Raising a lower bound with T1 and T2 operators, a few at a time: two empty orbitals and three lone pairs of alanine with its C4–O5 bond stretched to 2.50 Å

Alanine (C₃H₇NO₂, SMILES CC(N)C(=O)O, with its heavy atoms numbered from the left), with its C4–O5 bond stretched from 1.20 to 2.50 Å. We keep 6 electrons in 5 localized RHF/6-31G orbitals, and freeze the other 42. Filled in the mean field: 1 = sp(C4), 2 = p′(O5), 3 = p(O5). Empty: 4 = p(C4), 5 = p′′(O5).

Let a_p and b_p remove an up and a down electron from orbital p, and E_pq = a_p†a_q + b_p†b_q. Then H = Σ h_pq E_pq + ½ Σ (pq|rs) (E_pq E_rs − δ_qr E_ps) is defined by these rounded integrals, with h_pq = h_qp and (pq|rs) = (qp|rs) = (rs|pq). Any others are set to zero. That can drop small repulsion integrals, apart from their mean field, which we add to h. With that and the rounding, this H is only a model of the active space. Energies are in millihartree.
h11 = −2229, h22 = −3235, h33 = −3233, h44 = −1589, h55 = −3167, h13 = −1, h15 = 316, h24 = 52
(11|11) = 622, (11|22) = 279, (11|33) = 279, (11|44) = 510, (11|55) = 330, (22|22) = 791, (22|33) = 712, (22|44) = 199, (22|55) = 686, (33|33) = 790, (33|44) = 199, (33|55) = 686, (44|44) = 581, (44|55) = 239, (55|55) = 737
(12|12) = 3, (13|13) = 3, (14|14) = 67, (15|15) = 60, (23|23) = 39, (25|25) = 37, (35|35) = 37, (45|45) = 6
(11|15) = 93, (11|24) = 7, (22|15) = −107, (22|24) = −23, (33|15) = −107, (33|24) = −20, (44|15) = 90, (44|24) = 9, (55|15) = −104, (55|24) = −18
(12|14) = 4, (12|25) = −9, (13|35) = −9, (14|45) = 18, (15|24) = 6, (23|34) = −2, (25|45) = −2

E₀ is the lowest energy of this finite-basis H for 6 electrons with total spin 0. ⟨H⟩ is linear in the moments γ_pq = ⟨E_pq⟩ and Γ(pq|rs) = ⟨E_pq E_rs⟩ − δ_qr γ_ps, the spin-free one- and two-electron reduced density matrices (RDMs). As H is real, we can take the state to be real, with γ_pq = γ_qp and Γ(pq|rs) = Γ(rs|pq) = Γ(qp|sr). Minimizing ⟨H⟩ over all values of the moments that meet a chosen set of necessary conditions is a semidefinite program, and gives a lower bound (the variational 2-RDM method, or bootstrap).

Our operators are the excitations E_pq, the triplet excitations M_pq = √6 b_p†a_q, the singlet pairs S_pq = b_q a_p + b_p a_q, the triplet pairs T_pq = √6 a_q a_p, the hole pairs S† and T†, and c_p = √2 a_p and c†. The square roots only clear fractions. Averaging a state over all directions of its spin leaves γ and Γ unchanged, so we always do so, for trial states too. Then γ and Γ determine the averages of our operators' products, through ⟨a_p†a_q⟩ = γ_pq/2, ⟨a_p†b_r†b_s a_q⟩ = [2Γ(pq|rs) + Γ(ps|rq)]/6 and ⟨a_p†a_r†a_s a_q⟩ = [Γ(pq|rs) − Γ(ps|rq)]/6, and the same with a and b exchanged.

The N-representability conditions that we impose are:
- Sum rules, two for the number of electrons and one for the total spin: Σ γ_pp = 6, Σ_r Γ(pq|rr) = 5γ_pq and Σ_r Γ(pr|rq) = −γ_pq.
- The square O†O has ⟨O†O⟩ ≥ 0 for every real combination O of the operators in a chosen basis, so that their moment matrix ⟨A†B⟩ is positive semidefinite. It has a block for each type of operator, and the constant 1 counts as type E. Complete blocks give the P (S, T), Q (S†, T†) and G (E, M) conditions.

For a cubic operator O, the three-body terms cancel in the anticommutator {O†, O} = O†O + OO†, which we take as its square. So ⟨{O†, O}⟩ ≥ 0 is one more condition on the same moments (Erdahl). Cubic operators in the basis get blocks of their own, with entries ⟨{A†, B}⟩. The blocks Ec and Ma hold the products E_pq c_r (spin 1/2) and M_pq a_r (spin 3/2), and if complete they give the T2 condition. Sc and Ta hold S_pq c_r (spin 1/2) and T_pq a_r (spin 3/2), and give T1. Not all are independent, as S_pq c_r + S_qr c_p + S_rp c_q = 0. As in the T2′ condition, block Ec can also take linear operators L′ and L″, through ⟨(O + L′)†(O + L′) + (O + L″)(O + L″)†⟩ ≥ 0. We still write this as ⟨{O†, O}⟩, counting L′ and L″ among O's terms and marking them, as in c1′ and c1″.

This H is small enough to diagonalize, so we do that first. To make a trial state, we take the main kets of the exact lowest state, and optimize and round their amplitudes. This trial state, which we don't normalize, gives an upper bound. In its kets, pq creates the singlet pair a_p†b_q† + a_q†b_p†, and pp creates a_p†b_p†.
ψ = 100|11 22 33⟩ − 29|11 22 55⟩ − 27|11 33 55⟩ − 11|22 33 44⟩ − 8|15 24 33⟩ + 5|11 24 33⟩ − 4|22 33 55⟩ − 3|14 25 33⟩ + 3|22 44 55⟩ + 3|33 44 55⟩ − |15 22 44⟩ − |15 33 44⟩ − |24 33 55⟩
Its energy is U ≈ −10232.751, and its correlation energy, counted from its first ket, is 32. The orbitals hold 1.96, 1.86, 1.86, 0.04 and 0.28 electrons. By the gap we mean U minus the lower bound, and by a gain or loss a rise or fall of the lower bound. We also use E₀ to judge our progress and decide when to stop.

We start with every linear and quadratic operator in the basis. The bound is then −10243.31.

At each step we look for single operators or small groups that would rule out the current minimizer, and shortlist them, mainly by cheap estimates that use ψ. We try each candidate by solving again, and keep the one that raises the bound most per operator. Those that we show or work through are picked afterwards: the winner, and a sample that favours large gains and violations. Choices are made before rounding, and ties or very near ties are broken arbitrarily. Gains, losses and computed bounds follow from the rounded gaps, so a very small gain or loss shows as zero. Moments, matrix entries, weights and other diagnostics are each rounded from unrounded values, so they can disagree in the last digits, or show as zero when small. Numbers are computed in floating point unless they are called proved. Proved bounds are rounded outwards, and the windows between them come from the printed numbers, as do percentages. By the minimizer we mean the optimal moments, taken near their analytic centre if they aren't unique.

In tables, O combines the new operators, and perhaps some already in the basis, so that its square has a negative average at the minimizer.

Steps 1 to 4, showing only what we keep:
step | gap | add | O | ⟨{O†, O}⟩ | in ψ | gain
1 | 10.56 | S11c4, S45c1, S55c4 | S11c4 − 0.5 S45c1 + 0.2 S55c4 | −0.13 | 0.18 | 2.23
2 | 8.33 | S14c5 | S14c5 − 0.5 S11c4 | −0.11 | 0.005 | 2.03
3 | 6.30 | S11c2 | S11c4 + 0.14 S55c4 − 0.1 S11c2 | −0.016 | 0.089 | 0.50
4 | 5.80 | S44c1, S45c2 | S44c1 + 0.4 S45c2 | −0.086 | 0.0077 | 0.69

Step 5. The gap is 5.11. We try 40 candidates, and show 7.
add | O | ⟨{O†, O}⟩ | in ψ | gain
M21a5, M51a2, M51a4 | M21a5 + 0.6 M51a4 − 0.3 M51a2 | −0.11 | 0.062 | 0.22
M24a5, M52a4 | M52a4 + 0.2 M24a5 | −0.077 | 0.079 | 0.09
S22c1 | S44c1 + 0.25 S45c2 − 0.03 S22c1 | −0.0038 | 0.0088 | 0.04
S22c1, S33c1, S55c1 | S55c1 − 0.8 S44c1 + 0.2 S22c1 + 0.2 S33c1 | −0.17 | 0.20 | 0.87
S22c1, S55c1 | S44c1 + 0.2 S45c2 − 0.2 S55c1 − 0.08 S22c1 | −0.021 | 0.030 | 0.23
S44c2 | S11c4 − 0.6 S45c1 − 0.3 S44c2 + 0.1 S55c4 − 0.07 S11c2 | −0.033 | 0.045 | 0.30
S44c5 | S44c1 + 0.2 S45c2 − 0.06 S44c5 | −0.022 | 0.029 | 0.32
We keep S44c5, which takes three electrons from p(C4) and p′′(O5).

The dual solution is a certificate: it writes ⟨H⟩ as the bound plus nonnegative terms, such as weighted squares. A term's slack is its value in ψ, so the slacks add up to the gap and show where the bound, or ψ, falls short. In a tight certificate, an operator's square can therefore have a large weight only if the operator nearly annihilates ψ. A certificate's split into squares isn't unique, so squares that we quote in different places can come from different splits.

Step 6. The gap is 4.79. We try 37 candidates, and show 8.
Slack in each block or other part of the certificate, leaving out any that rounds to zero: E 1.72, M 0.60, S 0.21, S† 0.64, T† 0.39, Sc 1.23.
Terms with most slack, taking at most one from each block: the square of E55 + 0.97 E33 + 0.97 E22 − 4.19 + … with weight 197 has 1.7; the square of S11c4 − 0.48 S45c1 − 0.25 S14c5 + 0.08 S55c4 + … with weight 46 has 0.8; the square of S11† − 0.18 S22† + 0.16 S24† − 0.14 S33† + … with weight 27 has 0.6.
(a) The minimizer has γ44 = 0.12 (0.04 in ψ) and Γ(11|11) = 1.83 (1.94 in ψ). For A = S11c4, B = S45c1, C = S44c2 and D = S55c4,
⟨{A†, A}⟩ = 8 − 8γ11 − 4γ44 + 4Γ(11|11) + 4Γ(11|44) = 0.143
⟨{A†, B}⟩ = 2γ15 − 2Γ(11|15) − 2Γ(14|45) − 2Γ(15|44) = 0.1259, ⟨{B†, B}⟩ = 4 − 2γ11 − 2γ44 − 2γ55 + Γ(11|44) + Γ(11|55) + 2Γ(44|55) + 2Γ(45|54) = 0.166
⟨{A†, C}⟩ = −4Γ(12|14) = −0.013, ⟨{B†, C}⟩ = 2Γ(12|54) = −0.139, ⟨{C†, C}⟩ = 8 − 4γ22 − 8γ44 + 4Γ(22|44) + 4Γ(44|44) = 0.39
⟨{A†, D}⟩ = 4Γ(15|15) = −0.687, ⟨{B†, D}⟩ = 2γ15 + 2Γ(14|45) − 2Γ(15|55) = −0.231, ⟨{C†, D}⟩ = −4Γ(25|45) = 0.05, ⟨{D†, D}⟩ = 8 − 4γ44 − 8γ55 + 4Γ(44|55) + 4Γ(55|55) = 6.47
So O = A − 0.8B − 0.3C + 0.1D has ⟨{O†, O}⟩ = −0.015, against 0.046 in ψ.
Adding S44c2 gains 0.30.
(b) The minimizer has γ22 = 1.80 (1.86 in ψ) and Γ(15|51) = −0.14 (−0.25 in ψ; coefficient 60 in ⟨H⟩). For A = M21a5, B = M51a4 and C = M51a2,
⟨{A†, A}⟩ = 3γ22 − 2Γ(11|22) + Γ(11|55) − Γ(12|21) − Γ(15|51) − 2Γ(22|55) − Γ(25|52) = 0.26
⟨{A†, B}⟩ = −3Γ(25|45) = 0.04, ⟨{B†, B}⟩ = 3γ55 + Γ(11|44) − 2Γ(11|55) − Γ(14|41) − Γ(15|51) − 2Γ(44|55) − Γ(45|54) = 0.08
⟨{A†, C}⟩ = −3Γ(25|25) = 1.20, ⟨{B†, C}⟩ = Γ(11|24) − Γ(12|41) − 2Γ(24|55) − Γ(25|54) = 0.43, ⟨{C†, C}⟩ = 3γ55 + Γ(11|22) − 2Γ(11|55) − Γ(12|21) − Γ(15|51) − 2Γ(22|55) − Γ(25|52) = 4.85
So O = A + 0.6B − 0.3C has ⟨{O†, O}⟩ = −0.10, against 0.062 in ψ.
Adding M21a5, M51a2 and M51a4 gains 0.23, though none of them helps alone.
Gains from other candidates: M24a5 and M52a4 → 0.08; S14c2 → 0.00; S22c1 → 0.04; S22c1, S33c1 and S55c1 → 0.78; S22c4, S33c2 and S55c2 → 0.23; S55c1 → 0.03.
We keep S44c2, which takes three electrons from p′(O5) and p(C4).

Step 7. The gap is 4.49. We try 34 candidates, and show 6.
The minimizer has γ44 = 0.13 (0.04 in ψ) and Γ(22|22) = 1.70 (1.84 in ψ). For A = S14c5, B = S22c4, C = S45c1 and D = S55c4,
⟨{A†, A}⟩ = 4 − 2γ11 − 2γ44 − 2γ55 + 2Γ(11|44) + Γ(11|55) + 2Γ(14|41) + Γ(44|55) = 0.011
⟨{A†, B}⟩ = −2Γ(12|52) = 0.0505, ⟨{B†, B}⟩ = 8 − 8γ22 − 4γ44 + 4Γ(22|22) + 4Γ(22|44) = 0.377
⟨{A†, C}⟩ = −2 + γ11 + γ44 + γ55 − Γ(11|44) − Γ(14|41) + Γ(15|51) − Γ(44|55) − Γ(45|54) = 0.043, ⟨{B†, C}⟩ = −2Γ(12|52) = 0.050, ⟨{C†, C}⟩ = 4 − 2γ11 − 2γ44 − 2γ55 + Γ(11|44) + Γ(11|55) + 2Γ(44|55) + 2Γ(45|54) = 0.19
⟨{A†, D}⟩ = 2γ15 − 2Γ(14|45) − 2Γ(15|44) − 2Γ(15|55) = −0.147, ⟨{B†, D}⟩ = 4Γ(25|25) = −1.532, ⟨{C†, D}⟩ = 2γ15 + 2Γ(14|45) − 2Γ(15|55) = −0.25, ⟨{D†, D}⟩ = 8 − 4γ44 − 8γ55 + 4Γ(44|55) + 4Γ(55|55) = 6.42
So O = A − 0.7B − 0.2C − 0.16D has ⟨{O†, O}⟩ = −0.018, against 0.048 in ψ.
Adding S22c4 gains 0.06.
Other candidates:
add | O | ⟨{O†, O}⟩ | in ψ | gain
M21a5, M51a2, M51a4 | M21a5 + 0.6 M51a4 − 0.3 M51a2 | −0.12 | 0.062 | 0.35
M24a5, M52a4 | M52a4 + 0.2 M24a5 | −0.067 | 0.079 | 0.07
S22c1, S33c1, S55c1 | S55c1 − 0.7 S44c1 + 0.2 S22c1 + 0.2 S33c1 | −0.13 | 0.21 | 0.83
S22c4, S33c2, S55c2 | S22c4 + 0.9 S55c2 + 0.3 S55c4 + 0.2 S33c2 | −0.15 | 0.13 | 0.26
S55c1 | S44c1 + 0.1 S45c2 − 0.1 S55c1 − 0.04 S44c5 | −0.0030 | 0.028 | 0.04
We keep S22c1, S33c1 and S55c1. To see why S55c1 and S33c1 go together, note that S55c1|11 22 55⟩ = S33c1|11 22 33⟩. These kets have amplitudes −29 and 100 in ψ, so they cancel in S55c1 + 0.29 S33c1. Its square averages to 0.60 in ψ, against 1.1 for S55c1 alone. The new certificate has S33c1 in the square of S44c1 − 0.36 S55c1 + 0.16 S45c2 − 0.09 S33c1 + …, with weight 21, and its cross terms with S33c1 supply 5.7 of the coefficient 37 of Γ(35|35) in ⟨H⟩.

Step 8. The gap is 3.66. We try 53 candidates, and show 7.
Gains from some candidates: M12a4, M21a4 and M41a2 → 0.09; M21a5, M51a2 and M51a4 → 0.15; M31a5 and M51a3 → 0.03; S22c4 → 0.08; S22c4, S33c2 and S55c2 → 0.21; S24c1 → 0.07; S34c1 → 0.00.
A larger group can help where its members can't. So when progress is slow, we may also add many of a block's operators at once, and repeatedly drop those that the certificate needs least. Of the groups along the way that are small enough for one step (never over 14) and keep over 15% of the gain that the pruning starts with, we take the one that gains most per operator. Blocks that are hardly violated or lack fewer than four operators are left out. A dash means that the operators added gain too little to be worth pruning, or that pruning left no such group. In block Ec the pruning starts from only 64 of the missing operators.
block | lowest eigenvalue if complete | missing operators | gain from all | group left by pruning | its gain | per operator
Ec | −0.072 | 135 | 3.30 | E11c1, E11c5, E14c4, E15c1, E22c5, E33c5, E42c5, E44c1, E44c5, E51c1, E52c2, E53c3, E55c5, c1′ | 1.18 | 0.084
Ma | −0.083 | 50 | 0.76 | M14a5, M21a5, M31a5, M51a2, M51a3, M51a4 | 0.35 | 0.058
Sc | −0.085 | 38 | 0.45 | S22c4, S24c1, S33c2, S55c2 | 0.29 | 0.073
We keep E11c1, E11c5, E14c4, E15c1, E22c5, E33c5, E42c5, E44c1, E44c5, E51c1, E52c2, E53c3, E55c5 and c1′.

Step 9. The gap is 2.482. We try 52 candidates, and show 6.
The minimizer has γ44 = 0.11 (0.04 in ψ) and Γ(11|22) = 3.47 (3.65 in ψ). For A = S14c2, B = S44c1, C = S55c1 and D = S22c1,
⟨{A†, A}⟩ = 4 − 2γ11 − 2γ22 − 2γ44 + Γ(11|22) + 2Γ(11|44) + 2Γ(14|41) + Γ(22|44) = 0.0248
⟨{A†, B}⟩ = 2γ24 + 2Γ(12|41) − 2Γ(24|44) = 0.0186, ⟨{B†, B}⟩ = 8 − 4γ11 − 8γ44 + 4Γ(11|44) + 4Γ(44|44) = 0.024
⟨{A†, C}⟩ = −2Γ(25|45) = 0.023, ⟨{B†, C}⟩ = 4Γ(45|45) = 0.034, ⟨{C†, C}⟩ = 8 − 4γ11 − 8γ55 + 4Γ(11|55) + 4Γ(55|55) = 0.88
⟨{A†, D}⟩ = 2γ24 − 2Γ(11|24) − 2Γ(12|41) − 2Γ(22|24) = −0.286, ⟨{B†, D}⟩ = 4Γ(24|24) = 0.000, ⟨{C†, D}⟩ = 4Γ(25|25) = −1.54, ⟨{D†, D}⟩ = 8 − 4γ11 − 8γ22 + 4Γ(11|22) + 4Γ(22|22) = 6.67
So O = A − 0.7B + 0.1C + 0.07D has ⟨{O†, O}⟩ = −0.010, against 0.015 in ψ.
Adding S14c2 gains 0.088.
Other candidates:
add | O | ⟨{O†, O}⟩ | in ψ | gain
c5′ | (no short one found with round coefficients and a sizeable violation) | – | – | 0.845
M21a5, M51a2, M51a4 | M51a4 + 0.9 M21a5 − 0.3 M51a2 | −0.079 | 0.061 | 0.094
M33a5 | M33a5 | −0.010 | 0 | 0.006
S22c4, S33c2, S55c2 | S55c2 + 0.7 S22c4 + 0.3 S33c2 + 0.3 S55c4 + 0.07 S11c2 | −0.064 | 0.091 | 0.093
S24c1 | S44c1 − 0.55 S55c1 + 0.3 S24c1 − 0.14 S22c1 − 0.13 S33c1 | −0.010 | 0.061 | 0.061
We keep c5′.

Step 10. The gap is 1.637. We try 51 candidates, and show 7.
Slack by part: E 0.39, M 0.33, S 0.19, S† 0.06, Ec 0.60, Sc 0.07.
The minimizer has γ55 = 0.317 (0.285 in ψ) and Γ(22|22) = 1.73 (1.84 in ψ). For A = S55c2, B = S22c4, C = S55c4 and D = S33c2,
⟨{A†, A}⟩ = 8 − 4γ22 − 8γ55 + 4Γ(22|55) + 4Γ(55|55) = 0.6050
⟨{A†, B}⟩ = −4Γ(25|45) = 0.0508, ⟨{B†, B}⟩ = 8 − 8γ22 − 4γ44 + 4Γ(22|22) + 4Γ(22|44) = 0.511
⟨{A†, C}⟩ = −4γ24 + 4Γ(24|55) = −0.503, ⟨{B†, C}⟩ = 4Γ(25|25) = −1.631, ⟨{C†, C}⟩ = 8 − 4γ44 − 8γ55 + 4Γ(44|55) + 4Γ(55|55) = 6.36
⟨{A†, D}⟩ = 4Γ(35|35) = −1.854, ⟨{B†, D}⟩ = −4Γ(23|43) = 0.006, ⟨{C†, D}⟩ = 0, ⟨{D†, D}⟩ = 8 − 4γ22 − 8γ33 + 4Γ(22|33) + 4Γ(33|33) = 6.67
So O = A + 0.8B + 0.3C + 0.28D has ⟨{O†, O}⟩ = −0.012, against 0.091 in ψ.
Adding S22c4, S33c2 and S55c2 gains 0.123, and separately they gain 0.000, 0.000 and 0.004.
Other candidates:
add | O | ⟨{O†, O}⟩ | in ψ | gain
E45c4 | (no short one found with round coefficients and a sizeable violation) | – | – | 0.246
M31a3, M33a5 | M31a3 − 0.9 M33a5 | −0.035 | 0 | 0.044
M33a5 | M33a5 | −0.00081 | 0 | 0.000
S11c5 | S44c1 + 0.4 S45c2 − 0.06 S11c5 − 0.05 S44c5 − 0.04 S22c1 − 0.03 S55c1 | −0.00081 | 0.012 | 0.006
S12c5 | S14c5 − 0.8 S11c4 + 0.5 S45c1 − 0.13 S12c5 + 0.1 S44c2 + 0.02 S11c2 | −0.0024 | 0.010 | 0.073
S14c2 | S14c2 − 0.8 S44c1 + 0.4 S55c1 + 0.13 S22c1 + 0.1 S33c1 | −0.022 | 0.036 | 0.034
We keep E45c4, which takes two electrons from p(C4) and p′′(O5) and puts one into p(C4). The new certificate has E45c4 in the square of E11c5 + 0.93 E44c5 − 0.74 c5′ + 0.56 c1′ + 0.19 E45c4 + …, with weight 56, and its cross terms with E45c4 supply 12 of the coefficient 36 of Γ(14|45) in ⟨H⟩.

Step 11. The gap is 1.391. We try 51 candidates, and show 5.
add | O | ⟨{O†, O}⟩ | in ψ | gain
E54c2 | (no short one found with round coefficients and a sizeable violation) | – | – | 0.142
M31a3, M33a5 | M31a3 − M33a5 | −0.024 | 0 | 0.030
S12c5 | S14c5 − 0.8 S11c4 + 0.5 S45c1 + 0.1 S44c2 − 0.08 S12c5 − 0.02 S55c4 | −0.0013 | 0.0037 | 0.048
S22c4, S33c2, S55c2 | S55c2 + 0.7 S22c4 + 0.5 S45c1 + 0.3 S33c2 + 0.25 S55c4 | −0.033 | 0.060 | 0.090
S24c5 | S44c1 + 0.4 S45c2 − 0.14 S24c5 − 0.05 S44c5 − 0.046 S22c1 | −0.00053 | 0.013 | 0.000
We keep E54c2, which takes two electrons from p′(O5) and p(C4) and puts one into p′′(O5).

Step 12. The gap is 1.249. We try 51 candidates, and show 6.
Terms with most slack: the square of E11c5 + 0.94 E44c5 − 0.75 c5′ − 0.6 E11c1 + … with weight 57 has 0.45; the square of E22 + E33 + 0.98 E55 − 4.04 + … with weight 43 has 0.22; the square of M14 − 0.39 M54 + 0.35 M25 − 0.21 M12 + … with weight 12 has 0.20.
add | O | ⟨{O†, O}⟩ | in ψ | gain
E14c2 | (no short one found with round coefficients and a sizeable violation) | – | – | 0.094
M21a4, M31a3, M33a5 | M31a3 − 0.9 M33a5 + 0.5 M21a4 | −0.033 | 0.0021 | 0.040
S11c5, S12c4 | S44c1 − 0.5 S12c4 + 0.5 S45c2 − 0.1 S11c5 − 0.05 S22c1 | −0.016 | 0.0066 | 0.028
S12c4 | S44c1 + 0.5 S45c2 − 0.4 S12c4 − 0.05 S22c1 | −0.0084 | 0.011 | 0.011
S12c5 | S11c4 − 0.4 S45c1 + 0.1 S12c5 − 0.04 S11c2 + 0.04 S55c4 | −0.0022 | 0.0066 | 0.032
S14c2 | S14c2 + 0.9 S44c1 + 0.7 S45c2 − 0.07 S44c5 | −0.017 | 0.015 | 0.014
We keep E14c2, which takes two electrons from p′(O5) and p(C4) and puts one into sp(C4).

Step 13. The gap is 1.155. We try 51 candidates, and show 6.
Slack by part: E 0.28, M 0.18, S 0.19, S† 0.05, Ec 0.43, Sc 0.03.
add | O | ⟨{O†, O}⟩ | in ψ | gain
E13c3 | (no short one found with round coefficients and a sizeable violation) | – | – | 0.056
M11a5, M21a4, M33a5 | M21a4 − 0.9 M33a5 − 0.8 M11a5 | −0.025 | 0.0047 | 0.033
M31a3, M33a5 | M33a5 − 0.8 M31a3 | −0.019 | 0 | 0.024
S12c4 | S44c1 + 0.5 S45c2 − 0.4 S12c4 − 0.05 S22c1 | −0.011 | 0.011 | 0.012
S14c2 | S14c2 + 0.8 S44c1 + 0.7 S45c2 − 0.07 S44c5 | −0.016 | 0.015 | 0.008
S44c3 | S44c1 + 0.54 S45c2 + 0.06 S44c3 − 0.04 S22c1 − 0.04 S44c5 − 0.026 S55c1 | −0.00074 | 0.011 | 0.001
We keep E13c3, which takes two electrons from p(O5) and puts one into sp(C4).

Step 14. The gap is 1.099. We try 50 candidates, and show 7.
add | O | ⟨{O†, O}⟩ | in ψ | gain
E24c1 | (no short one found with round coefficients and a sizeable violation) | – | – | 0.040
M11a5, M21a4, M33a5 | M21a4 − M33a5 − 0.8 M11a5 | −0.020 | 0.0047 | 0.026
M31a3, M33a5 | M33a5 − 0.7 M31a3 | −0.015 | 0 | 0.020
S11c5, S12c4 | S44c1 + 0.5 S45c2 − 0.4 S12c4 − 0.1 S11c5 − 0.05 S22c1 | −0.013 | 0.0066 | 0.017
S12c4 | S44c1 + 0.5 S45c2 − 0.4 S12c4 − 0.05 S22c1 | −0.0063 | 0.011 | 0.006
S12c5 | S11c4 − 0.5 S45c1 + 0.1 S12c5 + 0.04 S55c4 − 0.03 S11c2 | −0.0016 | 0.0069 | 0.026
S15c2 | S11c4 − 0.5 S45c1 − 0.07 S15c2 + 0.04 S55c4 − 0.03 S11c2 | −0.0011 | 0.0054 | 0.027
We keep E24c1, which takes two electrons from sp(C4) and p(C4) and puts one into p′(O5). Since E24c1 takes an electron from the nearly empty p(C4), and its adjoint puts an electron into the nearly full sp(C4), both nearly annihilate ψ, and its square averages to only 0.079 there.

Step 15. The gap is 1.059. We try 69 candidates, and show 6.
Gains from some candidates: E31c5 → 0.005; E42c1 → 0.029; M31a3 and M33a5 → 0.023; S12c4 and S14c2 → 0.020; S12c4, S14c2 and S25c4 → 0.021; S33c2 and S55c2 → 0.014.
We again add many operators at once and prune them. In block Ec the pruning starts from only 64 of the missing operators.
block | lowest eigenvalue if complete | missing operators | gain from all | group left by pruning | its gain | per operator
Ec | −0.024 | 115 | 0.703 | E21c4, E24c5, E25c4 | 0.093 | 0.031
Ma | −0.032 | 50 | 0.117 | M12a5, M14a5, M21a5, M42a4, M51a2, M51a4, M52a5 | 0.077 | 0.011
Sc | −0.033 | 38 | 0.098 | S33c2, S55c2 | 0.014 | 0.0070
We keep E21c4, E24c5 and E25c4.

Step 16. The gap is 0.966. We try 52 candidates, and show 7.
add | O | ⟨{O†, O}⟩ | in ψ | gain
E42c1 | (no short one found with round coefficients and a sizeable violation) | – | – | 0.034
M31a3, M33a5 | M33a5 − 0.5 M31a3 | −0.018 | 0 | 0.014
M33a5 | M33a5 | −0.0059 | 0 | 0.003
M33a5, M51a5 | M33a5 + 0.3 M51a5 | −0.011 | 0.0008 | 0.008
S13c2, S14c3, S34c5 | S14c3 − 0.8 S34c5 + 0.05 S13c2 | −0.012 | 0.0049 | 0.019
S15c2 | S14c5 − 0.3 S11c4 + 0.2 S45c1 + 0.1 S44c2 + 0.03 S15c2 | −0.00014 | 0.0019 | 0.002
S22c4 | S14c5 + 0.12 S11c4 + 0.08 S44c2 − 0.05 S22c4 − 0.02 S11c2 | −0.00014 | 0.0036 | 0.000
We keep E42c1, which takes two electrons from sp(C4) and p′(O5) and puts one into p(C4).

Step 17. The gap is 0.932. We try 52 candidates, and show 7.
Terms with most slack: the square of E44c5 + E11c5 − 0.76 c5′ − 0.66 E11c1 + … with weight 56 has 0.36; the square of E22 + 0.99 E33 + 0.97 E55 − 4.05 + … with weight 39 has 0.22.
add | O | ⟨{O†, O}⟩ | in ψ | gain
c1″ | (no short one found with round coefficients and a sizeable violation) | – | – | 0.067
M22a5, M33a5, M44a5 | M33a5 − 0.7 M44a5 − 0.4 M22a5 | −0.022 | 0.0013 | 0.015
M31a3, M33a5 | M33a5 − 0.6 M31a3 | −0.020 | 0 | 0.013
M33a5 | M33a5 | −0.0053 | 0 | 0.004
S14c3, S45c3 | S14c5 + 0.7 S14c3 + 0.4 S45c3 + 0.1 S44c2 | −0.0017 | 0.0038 | 0.003
S34c5 | S14c5 − 0.47 S11c4 + 0.3 S45c1 + 0.1 S34c5 + 0.1 S44c2 − 0.01 S55c4 | −0.00044 | 0.0019 | 0.002
S35c4 | S14c5 − 0.3 S11c4 + 0.2 S45c1 − 0.1 S35c4 + 0.1 S44c2 | −0.00082 | 0.0024 | 0.002
We keep c1″. The new certificate has c1″ in the square of c1″ − 0.51 E11c5 − 0.45 E44c5 + 0.24 E33c5 + …, with weight 62.

Step 18. The gap is 0.865. We try 51 candidates, and show 4.
Slack by part: E 0.26, M 0.03, S 0.15, S† 0.03, Ec 0.38, Sc 0.02.
add | O | ⟨{O†, O}⟩ | in ψ | gain
E15c5 | (no short one found with round coefficients and a sizeable violation) | – | – | 0.132
M31a3, M33a5 | M33a5 − 0.6 M31a3 | −0.010 | 0 | 0.003
S12c5 | S11c4 − 0.38 S45c1 + 0.2 S14c5 + 0.045 S55c4 − 0.04 S11c2 + 0.02 S12c5 | −0.00018 | 0.0029 | 0.003
S22c4 | S14c5 − 0.5 S11c4 + 0.35 S45c1 + 0.1 S44c2 + 0.06 S22c4 | −0.00029 | 0.00086 | 0.007
We keep E15c5, which takes two electrons from p′′(O5) and puts one into sp(C4).

Step 19. The gap is 0.733. We try 51 candidates, and show 5.
add | O | ⟨{O†, O}⟩ | in ψ | gain
E51c5, E55c1 | (no short one found with round coefficients and a sizeable violation) | – | – | 0.125
M31a3, M33a5 | M31a3 − M33a5 | −0.016 | 0 | 0.006
S14c2 | S14c2 + 0.3 S45c2 + 0.1 S55c1 + 0.04 S22c1 − 0.03 S44c5 + 0.02 S33c1 | −0.0016 | 0.0044 | 0.011
S25c1 | S14c5 + 0.45 S11c4 + 0.09 S44c2 − 0.04 S11c2 − 0.04 S25c1 + 0.03 S55c4 | −0.00032 | 0.0060 | 0.001
S35c4 | S14c5 + 0.2 S45c1 − 0.1 S35c4 + 0.1 S44c2 − 0.02 S11c2 + 0.01 S55c4 | −0.00066 | 0.0028 | 0.001
We keep E51c5 and E55c1.

With 40 operators added, the bound is −10233.359 and the gap is 0.608. We stop here, because little is left to gain in this way.

Gains from completing one block: Ec → 0.252; Ma → 0.089; Sc → 0.056; Ta → 0.000.
Completing every cubic block would leave a gap of 0.344.

The sum-of-squares certificate for the conditions that we chose, rounded to rational numbers and verified in exact arithmetic, proves E₀ ≥ −10233.360. These are some of its main squares:
weight | operator | slack
98 | S44 + 0.13 S15 + 0.11 S11 + 0.03 S24 + … | 0.07
20 | E33 + E22 + 0.96 E55 − 4.04 + … | 0.09
19 | S33† + 0.49 S22† + 0.43 S55† − 0.41 S15† + … | 0.01
149 | c1″ − 0.57 E11c5 − 0.56 E44c5 + 0.26 E22c5 + … | 0.21
28 | S11c4 − 0.68 S14c5 − 0.4 S45c1 − 0.09 S44c2 + … | 0.02
16 | E44c5 + 0.9 E11c5 − 0.89 c5′ − 0.62 E11c1 + … | 0.06
The sum E22 + E33 + E55 counts the electrons in p′(O5), p(O5) and p′′(O5) together, and that number fluctuates much less than its parts: its variance is 0.010 in ψ, against 0.26 for E33 alone.
Note that S33†|11 22 55⟩ = S55†|11 22 33⟩. These kets have amplitudes −29 and 100 in ψ, so they cancel in S33† + 0.29 S55†. Its square averages to 0.0021 in ψ, against 0.28 for S33† alone.
Since S11c4 takes an electron from the nearly empty p(C4), and its adjoint puts an electron into the nearly full sp(C4), both nearly annihilate ψ, and its square averages to only 0.028 there.

With the trial state, we have proved −10233.360 ≤ E₀ ≤ −10232.751, a window of 0.609, or 1.9% of ψ's correlation energy. Our earlier diagonalization gave E₀ ≈ −10232.888, so the lower bound is off by 0.472 and the upper by 0.137.